Sum-rule bounds on the frontier π polarizability of guanine

Guanine, C₅H₅N₅O, has the SMILES Nc1nc2[nH]cnc2c(=O)[nH]1, whose order numbers its heavy atoms. It is held planar, with these (y, z) in Å: N1 (0.54, 2.85), C2 (0.20, 1.53), N3 (1.15, 0.62), C4 (0.65, −0.64), N5 (1.40, −1.80), C6 (0.50, −2.85), N7 (−0.75, −2.46), C8 (−0.68, −1.08), C9 (−1.72, −0.09), O10 (−2.94, −0.20), N11 (−1.14, 1.23), H on N1 (1.52, 3.07), H on N1 (−0.14, 3.59). The other hydrogens lie on the outer bisectors, with N–H = 1.01 Å and C–H = 1.09 Å. Ĥ is the Coulomb Hamiltonian of 8 of its 14 valence π electrons (70 electrons in all are frozen) in 8 orbitals: π₄² π₅² π₆² π₇² of Hartree–Fock (RHF) in 6-31G, and the 4 virtual π combinations closest to the STO-3G space. Its rounded integrals define a finite-basis problem, not the continuum one. Energies are in Eh, with totals counted from E(RHF) = −539.133 Eh. The Fock levels are π₄ −0.452 (44% on N1), π₅ −0.432 (44% on N11), π₆ −0.410 (41% on N5), π₇ −0.300 (24% on C8), π₈ 0.185 (28% on C4), π₉ 0.205 (26% on C9), π₁₀ 0.280 (31% on C6) and π₁₁ 0.406 (27% on C8). Percentages are uncertified weights of orbitals on atoms and, below, of vectors in excitations i → a of the RHF determinant (only the largest are listed).

ψ is the lowest of 1764 ¹A′ states (in Cs). An excited state n, at ω above it, has strength s = |⟨n|Z|ψ⟩|², where Z sums the electrons' coordinates. Bound α_zz = 2Σs/ω, and likewise α_yy, in atomic units, from the sums m_k = Σsωᵏ, which are expectation values in ψ, and a sharp floor under ω. Bounds are rounded outwards. Widths are taken from the printed bounds; other table entries, intermediate steps and diagnostics use unrounded values.

Z takes ψ into 1763 excited ¹A′ states, as 26% π₇ → π₈, 22% π₇ → π₉ and 15% π₆ → π₈. The lowest (76% π₇ → π₈) has ω ≥ Δ = 0.265. Both ψ and Δ come from an untimed diagonalization, and are then verified. The sums are m₀ = 7.67248, m₁ = 2.89498, m₂ = 1.17399 and m₃ = 0.537968. Putting every ω at Δ gives Unsöld's α_zz ≤ 2m₀/Δ = 15.345/0.265 ≈ 58.0. The mean is a₁ = m₁/m₀ = 0.37732, so by convexity α_zz ≥ 15.345/0.37732 ≈ 40.6. With the variance b₁² = m₂/m₀ − a₁² ≈ 0.01064, the worst case is a 2×2 matrix with elements a₁, b₁ and a* that has one level at Δ. That needs a* = 0.265 + 0.01064/(0.37732 − 0.265) ≈ 0.3597, so α_zz ≤ 15.345/(0.37732 − 0.01064/0.3597) ≈ 44.2. From m₃ the true element is a₂ ≈ 0.7861, and 15.345/(0.37732 − 0.01064/0.7861) ≈ 42.18 is a lower bound again. In general the sums through m_2k fix k Lanczos steps, and α_zz = 2m₀/(a₁ − b₁²/(a₂ − b₂²/…)). As the derivatives of 1/ω alternate in sign, this is too low when cut off after a_k (Gauss), and too high when closed by the a* that puts a pole at Δ (Radau):
k | a_k | b_k | a* | α_zz ≥ | ≤ | width/middle
1 | 0.3773 | 0.1032 | 0.3597 | 40.6 | 44.2 | 8.5%
2 | 0.7861 | 0.3702 | 0.5864 | 42.18 | 42.86 | 1.6%
3 | 0.9355 | 0.4514 | 0.8488 | 42.54 | 42.72 | 0.42%
4 | 1.272 | 0.5390 | 0.9514 | 42.642 | 42.685 | 0.10%
5 | 1.471 | 0.6435 | 1.062 | 42.666 | 42.678 | 0.028%

The 5 steps take 15 ms. At k = 2, Gauss puts the rounded strengths 7.261 at 0.353 and 0.411 at 0.811, and Radau 2.042 at 0.265, 5.526 at 0.406 and 0.104 at 1.079. The uncertified spectrum's main lines are 1.13 at 0.265 (76% π₇ → π₈), 1.07 at 0.312 (70% π₇ → π₉) and 3.43 at 0.381 (52% π₆ → π₈). Radau's pole at Δ gives 36% of its bound, and the real level 20% of α_zz. The upper side has 27% of the unrounded slack. The oscillator strengths sum to 2m₁ = 5.79, against 8 active electrons.

Y takes ψ into 1763 excited ¹A′ states, as 27% π₇ → π₉, 15% π₇ → π₈ and 14% π₆ → π₈. The lowest (76% π₇ → π₈) has ω ≥ Δ = 0.265. Here m₀ = 8.082, so α_yy ≤ 16.16/0.265 ≈ 61.0, and then:
k | a_k | b_k | a* | α_yy ≥ | ≤ | width/middle
1 | 0.4315 | 0.1131 | 0.3418 | 37.4 | 41.1 | 9.4%
2 | 0.6694 | 0.3029 | 0.5451 | 39.19 | 39.82 | 1.6%
3 | 0.9251 | 0.4137 | 0.7153 | 39.51 | 39.66 | 0.38%
4 | 1.207 | 0.5299 | 0.8365 | 39.587 | 39.625 | 0.096%

By each table's last row, the difference α_zz − α_yy lies in [3.041, 3.091], and its sign is settled at k = 2. At a frequency ν < 0.265, 2/ω becomes 1/(ω − ν) + 1/(ω + ν). At k = 5, the ν² coefficient of α_zz lies in [366.9, 369.4], and α_zz(ν) in:
ν | k = 1 | k = 2 | k = 5
0.08 | [42.5, 47.4] | [44.4, 45.6] | [45.169, 45.203]
0.16 | [49.5, 61.7] | [52.8, 56.8] | [55.24, 55.55]
0.24 | [68.3, 171.2] | [77.7, 127.9] | [96.1, 111.2]